Particular solutions in a convex quadrilateral

The vertices are A(0, 0), B(1, 0), C(4, 2) and D(0, 2), anticlockwise. Enclose the lowest eigenvalues of the continuum −∇² with hard walls.

Bounds are rounded outwards (lower ones down, upper ones up), and the relative error ε is rounded up.

In polar coordinates about a corner, with θ = 0 on the next side and continuous across the polygon, write [ν] = J_ν(2.21r) sin νθ. If ν is a multiple of 180°/angle, this vanishes on both adjacent sides. The sum u of the terms below solves −∇²u = 2.21²u exactly, and is fitted to be small on the walls. Every fit starts from an accurate finite-element estimate of the level.

corner | angle | terms | r, θ at (1, 1) | value there
A | 90° | 0.24[2] + 0.17[4] − 0.7[6] | 1.414, 45.0° | 0.1265
B | 146.31° | 1.34[1.230] + 1.02[2.461] − 0.77[3.691] + 0.85[4.921] | 1.000, 56.3° | 0.8945
C | 33.69° | −0.04[5.343] | 3.162, 18.4° | −0.0144
D | 90° | −0.01[2] − 0.08[4] + 0.5[6] | 1.414, 45.0° | −0.0119

side | u at its midpoint, corner by corner | proved bound on its size along the side
AB | −0.0009 + 0.0198 = 0.0189 | 0.020
BC | −0.104 + 0.122 = 0.018 | 0.026
CD | 0.1238 − 0.1369 = −0.0131 | 0.020
DA | 0.0027 − 0.0006 = 0.0021 | 0.016

On the disc of radius 0.8 about (1, 1), the angular mean of u is 0.9947 J₀(2.21r), whose square integrates to 0.9947²π×0.8²(J₀² + J₁²), with J₀ = 0.3586 and J₁ = 0.5808 at the rim. So ‖u‖ ≥ 0.962. Then ε = (wall maximum)√area/‖u‖ ≤ 0.026√5/0.962 ≤ 0.061, and Moler–Payne puts a level between 2.21²/(1 ± ε), in [4.60, 5.21]. It is λ₁, since finite elements prove λ₂ ≥ 9.37. Longer sums, with the wavenumber refitted, give:

terms | relative error ε | lower | upper | time
16 | 0.0038 | 4.888 | 4.927 | 80 ms
24 | 0.00033 | 4.9059 | 4.9093 | 0.1 s
32 | 2.3×10⁻⁵ | 4.90748 | 4.90772 | 0.1 s
40 | 9.8×10⁻⁶ | 4.907550 | 4.907647 | 0.2 s
48 | 1.3×10⁻⁵ | 4.90753 | 4.90767 | 0.3 s

With one corner left out and all 32 terms placed at the others, ε is 0.021 without B (ν = 1.230), 0.00013 without C (ν = 5.343), 8.4×10⁻⁶ without D (ν = 2) and 7.5×10⁻⁶ without A (ν = 2).

Higher levels are enclosed in the same way, and numbered by finite-element bounds on their neighbours.

level | the one before ≤ | the next ≥ | ε, 48 terms | enclosure
2 | 4.91 | 13.6 | 8.6×10⁻⁵ | 9.4546 to 9.4564
3 | 9.46 | 14.9 | 0.035 | 13.30 to 14.28
4 | 13.8 | 20.6 | 0.032 | 14.70 to 15.68